Casimir inequalities for the spin-(½, 3/2, ½, 1) Heisenberg chain with bond pattern J, J, J′, J′

Each cell n ∈ ℤ has spins aₙ, bₙ, cₙ and dₙ of lengths ½, 3/2, ½ and 1 (ħ = 1), and

H = Σₙ [−aₙ·bₙ − bₙ·cₙ + cₙ·dₙ + dₙ·aₙ₊₁].

Bound the ground-state energy per cell, e, in exact rationals by adding angular momenta.

Bounds and percentage ranges are rounded outwards (lower ends down, upper ends up). The gap and percentages come from the printed bounds.

Averaged over n, let x = ⟨aₙ·bₙ + bₙ·cₙ⟩/2 and y = ⟨cₙ·dₙ + dₙ·aₙ₊₁⟩/2, so that e = −2x + 2y. A block here is two groups of spins, with one coupling inside each and one between them. The pairs in a group of total length A add up to [A(A + 1) − Σs(s + 1)]/2, and groups of lengths A ≥ B have a scalar product in [−B(A + 1), AB]. A block's lowest level, averaged over its images under the lattice's symmetries, is a linear inequality on the means, and a linear program combines these.

Single bonds give x ≤ 3/4 and y ≥ −1, so e ≥ −3/2 − 2 = −7/2 = −3.5. Such blocks of three, four, five or six gain nothing in x and y alone.

All two-group blocks of up to six among seven consecutive spins (ordered a₁, b₁, c₁, d₁, a₂, …), with 15 unknowns, stay at −7/2.

From above, take products of blocks in which two groups at full length are coupled to their least total spin. The projection theorem gives the moments, and a bond between blocks has their product. Periods of 1 and 2 cells were searched.
- Single spins, repeated every cell: point a₁, b₁, c₁ up and d₁ down. Then x = 3/4 and y = −1/2, so e ≤ −5/2 = −2.5.
- Pairs: nothing lower was found.
- Up to five spins, repeated every cell: couple b₁ + c₁ + a₂ (spin 5/2) with d₁ to total spin 3/2, pointing up, so that, for example, ⟨b₁·d₁⟩ = −21/10, ⟨c₁·d₁⟩ = −7/10, ⟨bᶻ₁⟩ = 63/50, ⟨cᶻ₁⟩ = 21/50 and ⟨dᶻ₁⟩ = −3/5. Then x = (1323/2500 + 3/4)/2 = 1599/2500 and y = −7/10, so e ≤ −3349/1250 = −2.6792.

Numerically, locally translation-invariant density matrices on 9 spins certify e ≥ −2.9756 (3 s for the best cluster tried), and a matrix-product state of bond dimension 32 certifies e ≤ −2.9726 (0.7 s). The gap between the rational bounds −7/2 and −3349/1250 is 0.821, about 28% of |e| ≈ 2.9726. By the numerical bounds, the rational lower bound's own error is 63 to 65% of that gap.

The matrix-product state has x = 0.663 and y = −0.823 (uncertified). Its excess over −7/2 is the sum of each inequality's slack times its multiplier:

inequality | slack | multiplier | product
x ≤ 3/4 | 0.087 | 2 | 0.174
y ≥ −1 | 0.177 | 2 | 0.354

These products, from the rounded means, add up to 0.528.